The best order of 7 unequal line charges in a linear harmonic trap

7 classical particles move on the x axis: 3 of kind A (charge q = 1, trap energy 0.5x²), 2 of kind B (charge q = 1, trap energy 1.5x²) and 2 of kind C (charge q = 3, trap energy 2x²). A pair at distance r adds −qq′ ln r. Find the order in the ground state, and enclose its energy E₀.

Bounds, including the cost of other orders, are rounded outwards (lower ones down, upper ones up), and the closest rival's energy down and its slack up. Percentages come from the printed bounds.

Clusters first. Write each trap energy as kx²/2. The k total 17, so Lagrange's identity bounds the trap energy below by Σ_pairs kk′r²/34, and each pair can be minimized alone.
pair | number | energy | best r | minimum
AA | 3 | (1/34)r² − ln r | 4.123 | −0.9166
AB | 6 | (3/34)r² − ln r | 2.38 | −0.3673
AC | 6 | (2/17)r² − 3 ln r | 3.571 | −2.3183
BB | 1 | (9/34)r² − ln r | 1.374 | 0.1820
BC | 4 | (6/17)r² − 3 ln r | 2.062 | −0.6704
CC | 1 | (8/17)r² − 9 ln r | 3.092 | −5.6603
So E₀ ≥ −27.03. The sum of a triple's three such pair energies has the minimum (certified as below) AAA −2.403 (×1), ABA −1.637 (×6), ACA −5.223 (×6), ABB −0.409 (×3), ABC −3.288 (×12), ACC −9.293 (×3), BBC −0.735 (×2), CBC −6.718 (×2). Each pair lies in 5 triples, and dividing the total by 5 gives E₀ ≥ −25.41. The 35 clusters of 4, divided by 10, give −22.86. The 21 clusters of 5, divided by 10, give −21.19.

In a fixed order each pair energy is convex in x′ − x, so it lies above its tangent at trial positions, a constant force qq′/r. The particles then decouple. With G the net force on one from the others, minimizing kx²/2 − Gx gives E ≥ E_trial − Σ (kx − G)²/(2k) for that whole order. Take AACBBCA at −3.6, −2.6, −1.2, −0.1, 0.5, 1.7, 3.4. For each later particle, a row gives the distance, the pair energy and the force on that particle.
A₁ | 1, 0, 1 | 2.4, −2.6264, 1.25 | 3.5, −1.2528, 0.286 | 4.1, −1.411, 0.244 | 5.3, −5.0031, 0.566 | 7, −1.9459, 0.143
A₂ | 1.4, −1.0094, 2.143 | 2.5, −0.9163, 0.4 | 3.1, −1.1314, 0.323 | 4.3, −4.3758, 0.698 | 6, −1.7918, 0.167
C₃ | 1.1, −0.2859, 2.727 | 1.7, −1.5919, 1.765 | 2.9, −9.5824, 3.103 | 4.6, −4.5782, 0.652
B₄ | 0.6, 0.5108, 1.667 | 1.8, −1.7634, 1.667 | 3.5, −1.2528, 0.286
B₅ | 1.2, −0.547, 2.5 | 2.9, −1.0647, 0.345
C₆ | 1.7, −1.5919, 1.765
particle | G | kx | slack
A₁ | −3.489 | −3.6 | 0.0062
A₂ | −2.731 | −2.6 | 0.0086
C₃ | −4.854 | −4.8 | 0.00036
B₄ | −0.207 | −0.3 | 0.0014
B₅ | 1.154 | 1.5 | 0.020
C₆ | 6.769 | 6.8 | 0.00012
A₇ | 3.358 | 3.4 | 0.00088
The rows' pair energies sum to −12.2392 − 9.2247 − 16.0384 − 2.5054 − 1.6117 − 1.5919, and the trap adds 24.6900. The minimum for AACBBCA is therefore in [−18.559, −18.521].

trial for AACBBCA | lower | upper | gap/(Σ_pairs qq′)
equal spacing 1.2 from −3.9, matched to the equilibrium | −21.7 | −16.3 | 11%
equilibrium rounded to 0.1 | −18.559 | −18.521 | 0.078%
equilibrium rounded to 0.01 | −18.53440 | −18.53402 | 0.00078%
equilibrium rounded to 0.001 | −18.5341198 | −18.5341145 | 1.1×10⁻⁵%
Here Σ_pairs qq′ = 49. Measured from the final upper bound, the cluster bounds leave 17%, 14%, 8.8% and 5.4%.

The closest rival, ACABBCA, taken at −3.5, −1.8, −0.7, −0.1, 0.5, 1.7, 3.4, has the unbalanced forces 0.112, 0.02, −0.209, 0.406, −0.29, 0.0003, −0.039, so it can't go below its energy less its slack, −17.325 − 0.071 = −17.396. Certifying all 108 orders (up to reflection) at their equilibria, in interval arithmetic, took 0.2 s. The table has the lowest 14 and the highest two.
rank | order | spacings | E, at least
1 | AACBBCA | 0.94, 1.42, 1.11, 0.56, 1.23, 1.69 | −18.5341163
2 | ACABBCA | 1.66, 1.08, 0.65, 0.55, 1.22, 1.69 | −17.34
3 | ACBABCA | 1.68, 1.21, 0.53, 0.53, 1.21, 1.68 | −16.96
4 | AACBBAC | 0.94, 1.41, 1.10, 0.55, 0.75, 1.13 | −16.80
5 | AABCBCA | 0.97, 1.18, 0.85, 0.97, 1.25, 1.68 | −16.73
6 | AAACBBC | 0.89, 0.79, 1.26, 1.00, 0.56, 1.37 | −16.70
7 | AAABBCC | 0.92, 0.81, 0.95, 0.56, 0.97, 1.68 | −16.39
8 | AABBCCA | 0.98, 1.18, 0.56, 0.90, 1.60, 1.67 | −16.37
9 | AACBABC | 0.94, 1.41, 1.10, 0.57, 0.48, 1.33 | −15.95
10 | AACABBC | 0.93, 1.39, 1.04, 0.56, 0.54, 1.36 | −15.89
11 | AAABCBC | 0.91, 0.80, 0.96, 0.89, 0.91, 1.38 | −15.86
12 | AACBCBA | 0.94, 1.41, 1.13, 1.03, 0.80, 1.53 | −15.70
13 | ACABBAC | 1.65, 1.07, 0.64, 0.54, 0.74, 1.12 | −15.59
14 | ACBBAAC | 1.68, 1.22, 0.54, 0.62, 0.64, 1.08 | −15.53
107 | BACAACB | 0.33, 0.99, 0.98, 0.60, 0.95, 0.71 | −3.71
108 | BCAAACB | 0.71, 0.94, 0.58, 0.58, 0.94, 0.71 | −3.21
The first equilibrium's energy is at most −18.5341162. So −18.5341163 ≤ E₀ ≤ −18.5341162, and the ground state is AACBBCA. Any inequivalent order costs at least 1.1 more, about 2.2% of Σ_pairs qq′.